Lehmann's and Ritz's bounds from two functions for a hindered plane rotor

(a) A plane rotor has H = −d²/dθ² + V with V = (1/10) cos θ − (1/2) cos 2θ, on 2π-periodic functions and in units of its rotational constant. E₀ < E₁ < … are its levels among states odd in θ. Enclose E₀ and E₁ with 2 × 2 matrices.
(b) As in (a), with V = (1/5) cos θ − (1/2) cos 2θ.
(c) As in (a), with V = (1/2) cos θ − (1/2) cos 2θ.

Bounds, including those on roots, are rounded outwards (lower ones down, upper ones up). Percentage gaps come from the rounded numbers as printed.

(a) Writing ψ = f(θ) sin θ turns H into −∇² + V on f, where ∇²f = f″ + 2f′ cot θ, with weight sin²θ, and V gains the constant 1. With c = cos θ ∈ [−1, 1] and the constant 1 included, V = −c² + c/10 + 3/2.

Without V, level n is n(n + 2). Since
  V − 2/5 = −c² + c/10 + 11/10 = (c + 1)(11/10 − c) ≥ 0
min–max gives E₂ ≥ 8 + 2/5 = 42/5.

Put K = H − 42/5, and take χ₁ = 1 and χ₂ = c. Then Kχ₁ = −c² + c/10 − 69/10 and Kχ₂ = −c³ + c²/10 − 39c/10. Averaging over the normalized measure, ⟨cⁿ⁺²⟩/⟨cⁿ⟩ = (n + 1)/(n + 4) and odd moments vanish, so ⟨c²⟩ = 1/4, ⟨c⁴⟩ = 1/8 and ⟨c⁶⟩ = 5/64. Then
  A₁₁ = (χ₁, Kχ₁) = ⟨−c² + c/10 − 69/10⟩ = −1/4 − 69/10 = −143/20
  A₁₂ = (χ₁, Kχ₂) = ⟨−c³ + c²/10 − 39c/10⟩ = 1/40
  A₂₂ = (χ₂, Kχ₂) = ⟨−c⁴ + c³/10 − 39c²/10⟩ = −1/8 − 39/40 = −11/10
  B₁₁ = (Kχ₁, Kχ₁) = ⟨c⁴ − c³/5 + 1381c²/100 − 69c/50 + 4761/100⟩ = 1/8 + 1381/400 + 4761/100 = 819/16
  B₁₂ = (Kχ₁, Kχ₂) = ⟨c⁵ − c⁴/5 + 1081c³/100 − 27c²/25 + 2691c/100⟩ = −1/40 − 27/100 = −59/200
  B₂₂ = (Kχ₂, Kχ₂) = ⟨c⁶ − c⁵/5 + 781c⁴/100 − 39c³/50 + 1521c²/100⟩ = 5/64 + 781/800 + 1521/400 = 7771/1600
and the overlaps are S = [[1, 0], [0, 1/4]]. A is negative definite, with determinant 12583/1600.

Write E = 42/5 − s. Ritz's det(A + sS) = 0 is 400s² − 4620s + 12583 = 0, with roots of at least 7.1509 and 4.399. Lehmann's det(B + sA) = 0 is 5033200s² − 58251620s + 159055529 = 0, with roots of at most 7.1598 and 4.4138. The latter is Ritz's method for 1/K on the vectors Kχ, and gives lower bounds on E₀ and E₁, since K has no third negative level.

So 1.2402 ≤ E₀ ≤ 1.2491 and 3.9862 ≤ E₁ ≤ 4.0010, gaps of 0.32% and 0.54% of the numerical spacing. The uncertified numerical values are 1.24097 and 3.99527.

(b) With c = cos θ ∈ [−1, 1] and the constant 1 included, V = −c² + c/5 + 3/2.

Without V, level n is n(n + 2). Since
  V − 3/10 = −c² + c/5 + 6/5 = (c + 1)(6/5 − c) ≥ 0
min–max gives E₂ ≥ 8 + 3/10.

Put K = H − 83/10, and take χ₁ = 1 and χ₂ = c. Then Kχ₁ = −c² + c/5 − 34/5 and Kχ₂ = −c³ + c²/5 − 19c/5. Averaging over the normalized measure, ⟨cⁿ⁺²⟩/⟨cⁿ⟩ = (n + 1)/(n + 4) and odd moments vanish, so ⟨c²⟩ = 1/4, ⟨c⁴⟩ = 1/8 and ⟨c⁶⟩ = 5/64. Then
  A₁₁ = (χ₁, Kχ₁) = ⟨−c² + c/5 − 34/5⟩ = −1/4 − 34/5 = −141/20
  A₁₂ = (χ₁, Kχ₂) = ⟨−c³ + c²/5 − 19c/5⟩ = 1/20
  A₂₂ = (χ₂, Kχ₂) = ⟨−c⁴ + c³/5 − 19c²/5⟩ = −1/8 − 19/20 = −43/40
  B₁₁ = (Kχ₁, Kχ₁) = ⟨c⁴ − 2c³/5 + 341c²/25 − 68c/25 + 1156/25⟩ = 1/8 + 341/100 + 1156/25 = 1991/40
  B₁₂ = (Kχ₁, Kχ₂) = ⟨c⁵ − 2c⁴/5 + 266c³/25 − 53c²/25 + 646c/25⟩ = −1/20 − 53/100 = −29/50
  B₂₂ = (Kχ₂, Kχ₂) = ⟨c⁶ − 2c⁵/5 + 191c⁴/25 − 38c³/25 + 361c²/25⟩ = 5/64 + 191/200 + 361/100 = 7429/1600
and the overlaps are S = [[1, 0], [0, 1/4]]. A is negative definite, with determinant 6061/800.

Write E = 83/10 − s. Ritz's det(A + sS) = 0 is 200s² − 2270s + 6061 = 0, with roots of at least 7.0536 and 4.2963. Lehmann's det(B + sA) = 0 is 2424400s² − 27578930s + 73848047 = 0, with roots of at most 7.0628 and 4.3129.

So 1.2372 ≤ E₀ ≤ 1.2464 and 3.9871 ≤ E₁ ≤ 4.0037, gaps of 0.33% and 0.60% of the numerical spacing. The uncertified numerical values are 1.23807 and 3.99671.

(c) With c = cos θ ∈ [−1, 1] and the constant 1 included, V = −c² + c/2 + 3/2.

Without V, level n is n(n + 2). Since
  V = −c² + c/2 + 3/2 = (c + 1)(3/2 − c) ≥ 0
min–max gives E₂ ≥ 8.

Put K = H − 8, and take χ₁ = 1 and χ₂ = c. Then Kχ₁ = −c² + c/2 − 13/2 and Kχ₂ = −c³ + c²/2 − 7c/2. Averaging over the normalized measure, ⟨cⁿ⁺²⟩/⟨cⁿ⟩ = (n + 1)/(n + 4) and odd moments vanish, so ⟨c²⟩ = 1/4, ⟨c⁴⟩ = 1/8 and ⟨c⁶⟩ = 5/64. Then
  A₁₁ = (χ₁, Kχ₁) = ⟨−c² + c/2 − 13/2⟩ = −1/4 − 13/2 = −27/4
  A₁₂ = (χ₁, Kχ₂) = ⟨−c³ + c²/2 − 7c/2⟩ = 1/8
  A₂₂ = (χ₂, Kχ₂) = ⟨−c⁴ + c³/2 − 7c²/2⟩ = −1/8 − 7/8 = −1
  B₁₁ = (Kχ₁, Kχ₁) = ⟨c⁴ − c³ + 53c²/4 − 13c/2 + 169/4⟩ = 1/8 + 53/16 + 169/4 = 731/16
  B₁₂ = (Kχ₁, Kχ₂) = ⟨c⁵ − c⁴ + 41c³/4 − 5c² + 91c/4⟩ = −1/8 − 5/4 = −11/8
  B₂₂ = (Kχ₂, Kχ₂) = ⟨c⁶ − c⁵ + 29c⁴/4 − 7c³/2 + 49c²/4⟩ = 5/64 + 29/32 + 49/16 = 259/64
and the overlaps are S = [[1, 0], [0, 1/4]]. A is negative definite, with determinant 431/64.

Write E = 8 − s. Ritz's det(A + sS) = 0 is 16s² − 172s + 431 = 0, with roots of at least 6.7725 and 3.9774. Lehmann's det(B + sA) = 0 is 6896s² − 74404s + 187393 = 0, with roots of at most 6.7836 and 4.0059.

So 1.2164 ≤ E₀ ≤ 1.2275 and 3.9941 ≤ E₁ ≤ 4.0226, gaps of 0.40% and 1.0% of the numerical spacing. The uncertified numerical values are 1.21789 and 4.00665.